Delsarte–Yudin and Cohn–Woo three-point bounds for 16 particles on the sphere S² with the softened repulsion 1/(r² + 0.8)

N = 16 classical particles lie on the unit sphere in ℝ³, and r is the chord between two. The energy E sums 1/(r² + 0.8) over all 120 pairs, and E₀ is its minimum.

Bounds are rounded outwards (lower ones down, upper ones up). The percentages that pairs and triples leave or close come from the printed bounds.

With t = x·y = 1 − r²/2, a pair has f(t) = 1/(2.8 − 2t). The zonal polynomials of S² are P₁ = t, P₂ = (3t² − 1)/2, P₃ = (5t³ − 3t)/2, P₄ = (35t⁴ − 30t² + 3)/8, P₅ = (63t⁵ − 70t³ + 15t)/8, P₆ = (231t⁶ − 315t⁴ + 105t² − 5)/16, … By the addition theorem, each structure factor S_k = 1 + (1/8) Σ_pairs P_k(t) is a sum of squares. For h = Σ c_k P_k,
E = 128 c₀ − 8 h(1) + Σ_pairs (f − h) + 8 Σ_(k≥1) c_k S_k,
so E₀ ≥ 128 c₀ − 8 h(1) if h ≤ f and c₁, c₂, … ≥ 0.

Where should h touch f? The uniform moments are ⟨t^j⟩ = 0, 1/3, 0, 1/5, 0, 1/7, … If S₁ to S_m vanished, a particle's 15 partners would have Σ t^j = 16⟨t^j⟩ − 1 = −1, 13/3, −1, 11/5, −1, 9/7, … up to j = m. Rule m, the Gauss or Radau quadrature for these sums, puts w partners at each root t of a polynomial. As f's derivatives are nonnegative, its Hermite interpolant there is an h ≤ f. Each has c_k ≥ 0, and proves E₀ ≥ 8 Σ w f. The last column is the rule's own 1 + Σ w P_(m+1)(t), which no real configuration can make negative. All entries are calculated from the unrounded t and w.
m | polynomial | t (w) | f(t) | lower bound | S_(m+1)
1 | 15t + 1 | −1/15 (15) | 0.3409 | 40.90 | −6.4
2 | (t + 1)(21t − 5) | −1 (3.69), 5/21 (11.31) | 0.2083, 0.4303 | 45.08 | −6.3
3 | 18t² + 3t − 5 | −0.617 (7.27), 0.450 (7.73) | 0.2479, 0.5265 | 46.983 | −3.6
4 | (t + 1)(25t² − 4t − 5) | −1 (1.56), −0.374 (7.29), 0.534 (6.15) | 0.2083, 0.2818, 0.5776 | 47.453 | −2.7
5 | 35t³ + 15t² − 15t − 3 | −0.823 (3.53), −0.181 (6.21), 0.575 (5.26) | 0.2249, 0.3162, 0.6063 | 47.5814 | 0
The rule for m = 6 is the same. Rule 5 has S₇ = 5.6, S₈ = 1.3, S₉ = −1.5, S₁₀ = 0.96, S₁₁ = 0.23. Imposing S_k ≥ 0 up to k = 20 gives 47.5916.

For an explicit h of degree 5, round the nodes to −0.8, −0.8, −0.2, −0.2, 0.6, 0.6 (doubled where h is tangent). Calculated unrounded and shown to 6 decimals, f's divided differences are
order 0: 0.227273, 0.227273, 0.3125, 0.3125, 0.625, 0.625
order 1: 0.103306, 0.142045, 0.195313, 0.390625, 0.78125
order 2: 0.064566, 0.088778, 0.244141, 0.488281
order 3: 0.040354, 0.110973, 0.305176
order 4: 0.050442, 0.138716
order 5: 0.063053
h = 0.227273 + 0.103306(t + 0.8) + 0.064566(t + 0.8)² + 0.040354(t + 0.8)²(t + 0.2) + 0.050442(t + 0.8)²(t + 0.2)² + 0.063053(t + 0.8)²(t + 0.2)²(t − 0.6)
= 0.356728 + 0.251001t + 0.174026t² + 0.148805t³ + 0.138716t⁴ + 0.063053t⁵
= 0.44248 + 0.367306 P₁ + 0.195284 P₂ + 0.087545 P₃ + 0.031707 P₄ + 0.008007 P₅.
Here f − h = (t + 0.8)²(t + 0.2)²(t − 0.6)² f⁽⁶⁾(ξ)/720 ≥ 0, h(1) = 1.13233 and E₀ ≥ 47.578.

Could real particles follow rule 5? Call its shells A, B, C. The polynomials ℓ_a = Σ ℓ_ak P_k that are 1 on shell a and 0 on the others are 0.2554 − 0.4394 P₁ + 0.743 P₂, 0.2885 − 0.5099 P₁ − 1.3734 P₂, 0.4561 + 0.9493 P₁ + 0.6304 P₂. Sums of their products would be uniform averages, so a pair in shell c, at t, would carry 16 Σ ℓ_ak ℓ_bk P_k(t)/n_k − ℓ_a(1)δ_bc − ℓ_b(1)δ_ac triangles with the other sides a and b, where n_k = 1, 3, 5 counts harmonics. The table uses the unrounded t and ℓ, and takes each triangle on one of its sides.
ab on c | Gram determinant | count
AA on A | −2.145 | −0.011
AB on A | −0.632 | 0.107
AC on A | 0.094 | 2.431
BB on A | 0.203 | 3.303
BC on A | 0.131 | 2.801
CC on A | −0.884 | 0.029
BB on B | 0.89 | 1.549
BC on B | 0.641 | 1.786
CC on B | 0.185 | 1.885
CC on C | 0.388 | 2.017
The count is negative for AA on A. The count is positive, although a negative determinant forbids the triangle, for AB on A and CC on A.

For three distinct particles x, y, z let u = x·y, v = x·z, p = y·z − uv and q = (1 − u²)(1 − v²). The zonal polynomials of the azimuths about x become Q₀ = 1, Q₁ = p, Q₂ = 2p² − q, Q₃ = 4p³ − 3pq, Q₄ = 8p⁴ − 8p²q + q², Q₅ = 16p⁵ − 20p³q + 5pq², … Averaged over triples, M_k[i, j] = 14⟨u^i v^j Q_k⟩ + ⟨u^(i+j) (1 − u²)^k⟩ is positive semidefinite, by the same addition theorem, and the Gram determinant requires q ≥ p². A semidefinite program adds this up to total degree D, and interval arithmetic verifies its bound.
D | moments | nearest shells t (w) with w > 0.06, uncertified | lower bound | seconds
10 | 66 | …, −0.66 (0.9), −0.35 (1.7), −0.16 (3.7), 0.07 (1), 0.58 (5) | no gain | 0.8
12 | 101 | …, −0.38 (1.7), −0.15 (3.9), 0.02 (0.8), 0.3 (0.3), 0.58 (5) | 47.5921 | 0.8
14 | 146 | …, −0.47 (1), −0.24 (3.2), −0.05 (2.5), 0.5 (1.7), 0.6 (3.5) | 47.5972 | 2.7
16 | 203 | …, −0.16 (3.7), −0.01 (1.2), 0.49 (1.6), 0.6 (3.4), 0.67 (0.3) | 47.6022 | 8.9
At D = 16 the partners aren't all resolved into sharp shells. Each t is a group's mean, and the rms spread about the means is 0.02.

The best of 1000 numerical descents has, numerically, the point group T, 2 kinds of site (12 + 4) and the Delaunay coordinations 5 (×12), 6 (×4). Its pairs lie at t = −0.904 (×6), −0.856 (×12), −0.749 (×6), −0.443 (×12), −1/3 (×6), −0.200 (×12), −0.194 (×12), 0.045 (×12), 0.447 (×12), 0.599 (×12), 0.603 (×12), 0.653 (×6), where f = 0.2170, 0.2217, 0.2326, 0.2712, 0.2885, 0.3125, 0.3137, 0.3690, 0.5247, 0.6239, 0.6272, 0.6698 (at the unrounded t). Its verified energy gives 47.6022 ≤ E₀ ≤ 47.6130. Random positions average 53.753, so the correlation energy (the amount that the upper bound saves) is 6.140. Pairs alone leave 0.35% of the correlation energy. Triples close 0% of that at D = 10, 2.3% at D = 12, 26.2% at D = 14 and 49.5% at D = 16, leaving 0.18%.

At D = 16 the gain over pairs (uncertified) falls to 92% without M₀, 2% without M₁, 37% without M₂, 32% without M₃, 62% without M₄ and 55% without M₅. It stays above 95% without q ≥ p². These tests don't cover the other constraints. S₁ to S₉ are 0, 0.00025, 0.0011, 0.0017, 0.0058, 0.70, 4.4, 0.98, 0.18 in the relaxed optimum (where 0 means under 10⁻⁴) and 0, 0, 0.0054, 0.0052, 0, 0.98, 3.9, 0.74, 0.65 in the trial. On the trial, the certificate's slack comes from penalized triangles (31%), M₃ (21%), M₄ (17%), M₁ (15%), M₂ (8%) and smaller terms (8%).